Local energies for hard-core bosons on a graph of six sites and nine bonds

The bonds ⟨ij⟩ are 1–2, 1–3, 2–4, 2–5, 3–4, 3–5, 4–5, 4–6, 5–6. N bosons, at most one to a site, have H = Σ [V nᵢnⱼ − t(bᵢ†bⱼ + bⱼ†bᵢ)]. Enclose the lowest eigenvalue E₀ for
  (a) N = 4; t = 2; V = 3
  (b) N = 4; t = 1; V = 4
  (c) N = 4; t = 2 on 1–2, 1–3 and 1 elsewhere; V = 1 on 2–4, 2–5, 3–4, 3–5 and −4 elsewhere

Bounds are rounded outwards (lower ones down, upper ones up). Percentages come from the rounded numbers as printed.

(a) No off-diagonal element is positive, so by Perron–Frobenius some ground state is nonnegative and has every symmetry. Up to the site permutations (2 3) and (4 5), the amplitudes (with their weights) are ψ₁ on 111100 (2), ψ₂ on 111001 (1), ψ₃ on 110110 (2), ψ₄ on 110101 (4), ψ₅ on 100111 (1), ψ₆ on 011110 (1), ψ₇ on 011101 (2), ψ₈ on 010111 (2). The weight w counts the configurations that share an amplitude. H is symmetric for the squared norm Σ wψ², and ⟨H⟩ = Σ wψ(Hψ)/Σ wψ². On the amplitudes, H acts as
  (Hψ)₁ = 10ψ₁ − 2ψ₂ − 4ψ₃
  (Hψ)₂ = −4ψ₁ + 6ψ₂ − 8ψ₄
  (Hψ)₃ = −4ψ₁ + 12ψ₃ − 4ψ₄ − 2ψ₆
  (Hψ)₄ = −2ψ₂ − 2ψ₃ + 7ψ₄ − 2ψ₅ − 2ψ₇
  (Hψ)₅ = −8ψ₄ + 9ψ₅ − 4ψ₈
  (Hψ)₆ = −4ψ₃ + 15ψ₆ − 4ψ₇
  (Hψ)₇ = −4ψ₄ − 2ψ₆ + 7ψ₇ − 4ψ₈
  (Hψ)₈ = −2ψ₅ − 4ψ₇ + 15ψ₈
The row sums are 4, −6, 2, −1, −3, 7, −3, 9, so E₀ ≥ −6 (Gershgorin).

For any positive ψ, the lowest level is a weighted average of the entry-by-entry ratios Hψ/ψ, as the overlap of ψ with that nonnegative ground state shows. So the least ratio is a lower bound (Barta), while ⟨H⟩ is an upper bound. ψ = (3, 6, 3, 4, 4, 2, 4, 2) gives Hψ = (6, −8, 4, −6, −4, 2, 0, 6), with ratios of about 2, −1.33, 1.33, −1.5, −1, 1, 0, 3. The least gives E₀ ≥ −3/2 = −1.5, and ⟨H⟩ = (36 − 48 + 24 − 96 − 16 + 4 + 24)/(18 + 36 + 18 + 64 + 16 + 4 + 32 + 8) = −18/49 ≤ −0.3673.

ψ = (6, 17, 6, 11, 11, 4, 9, 4) gives Hψ = (2, −10, −4, −9, −5, 0, −5, 2), with ratios of about 0.33, −0.59, −0.67, −0.82, −0.45, 0, −0.56, 0.5. The least gives E₀ ≥ −9/11 ≥ −0.8182, and ⟨H⟩ = (24 − 170 − 48 − 396 − 55 − 90 + 16)/(72 + 289 + 72 + 484 + 121 + 16 + 162 + 32) = −719/1248 ≤ −0.5761.

Hence −0.8182 ≤ E₀ ≤ −0.5761, a gap of 3.7% of the trial energy's depth below the best unsymmetrized configuration (at 6). Numerically (uncertified) E₀ ≈ −0.5858, so the lower bound has 96% of the slack.

(b) Now
  (Hψ)₁ = 15ψ₁ − ψ₂ − 2ψ₃
  (Hψ)₂ = −2ψ₁ + 8ψ₂ − 4ψ₄
  (Hψ)₃ = −2ψ₁ + 16ψ₃ − 2ψ₄ − ψ₆
  (Hψ)₄ = −ψ₂ − ψ₃ + 11ψ₄ − ψ₅ − ψ₇
  (Hψ)₅ = −4ψ₄ + 12ψ₅ − 2ψ₈
  (Hψ)₆ = −2ψ₃ + 20ψ₆ − 2ψ₇
  (Hψ)₇ = −2ψ₄ − ψ₆ + 11ψ₇ − 2ψ₈
  (Hψ)₈ = −ψ₅ − 2ψ₇ + 20ψ₈
The row sums are 12, 2, 11, 7, 6, 16, 6, 17, so E₀ ≥ 2.

ψ = (1, 5, 1, 2, 2, 1, 2, 1) gives Hψ = (8, 30, 9, 12, 14, 14, 15, 14), with ratios 8, 6, 9, 6, 7, 14, 7.5, 14. The least gives E₀ ≥ 6, and ⟨H⟩ = (16 + 150 + 18 + 96 + 28 + 14 + 60 + 28)/(2 + 25 + 2 + 16 + 4 + 1 + 8 + 2) = 41/6 ≤ 6.8334.

ψ = (3, 17, 2, 6, 5, 1, 4, 1) gives Hψ = (24, 106, 13, 38, 34, 8, 29, 7), with ratios of about 8, 6.24, 6.5, 6.33, 6.8, 8, 7.25, 7. The least gives E₀ ≥ 106/17 ≥ 6.2352, and ⟨H⟩ = (144 + 1802 + 52 + 912 + 170 + 8 + 232 + 14)/(18 + 289 + 8 + 144 + 25 + 1 + 32 + 2) = 3334/519 ≤ 6.4239.

Hence 6.2352 ≤ E₀ ≤ 6.4239, a gap of 12% of the trial energy's depth below the best unsymmetrized configuration (at 8). Numerically E₀ ≈ 6.3946, so the lower bound has 84% of the slack.

(c) Now
  (Hψ)₁ = −7ψ₁ − ψ₂ − 2ψ₃
  (Hψ)₂ = −2ψ₁ − 8ψ₂ − 4ψ₄
  (Hψ)₃ = −2ψ₁ − 6ψ₃ − 2ψ₄ − 2ψ₆
  (Hψ)₄ = −ψ₂ − ψ₃ − 8ψ₄ − ψ₅ − 2ψ₇
  (Hψ)₅ = −4ψ₄ − 12ψ₅ − 4ψ₈
  (Hψ)₆ = −4ψ₃ − 2ψ₇
  (Hψ)₇ = −4ψ₄ − ψ₆ − 3ψ₇ − 2ψ₈
  (Hψ)₈ = −2ψ₅ − 2ψ₇ − 10ψ₈
The row sums are −10, −14, −12, −13, −20, −6, −10, −14, so E₀ ≥ −20.

ψ = (1, 2, 1, 2, 6, 1, 2, 3) gives Hψ = (−11, −26, −14, −29, −92, −8, −21, −46), with ratios of about −11, −13, −14, −14.5, −15.33, −8, −10.5, −15.33. The least gives E₀ ≥ −46/3 ≥ −15.3334, and ⟨H⟩ = (−22 − 52 − 28 − 232 − 552 − 8 − 84 − 276)/(2 + 4 + 2 + 16 + 36 + 1 + 8 + 18) = −418/29 ≤ −14.4137.

ψ = (1, 3, 2, 4, 16, 1, 3, 8) gives Hψ = (−14, −42, −24, −59, −240, −14, −42, −118), with ratios −14, −14, −12, −14.75, −15, −14, −14, −14.75. The least gives E₀ ≥ −15, and ⟨H⟩ = (−28 − 126 − 96 − 944 − 3840 − 14 − 252 − 1888)/(2 + 9 + 8 + 64 + 256 + 1 + 18 + 128) = −1198/81 ≤ −14.7901.

Hence −15 ≤ E₀ ≤ −14.7901, a gap of 7.5% of the trial energy's depth below the best unsymmetrized configuration (at −12). Numerically E₀ ≈ −14.8231, so the lower bound has 84% of the slack.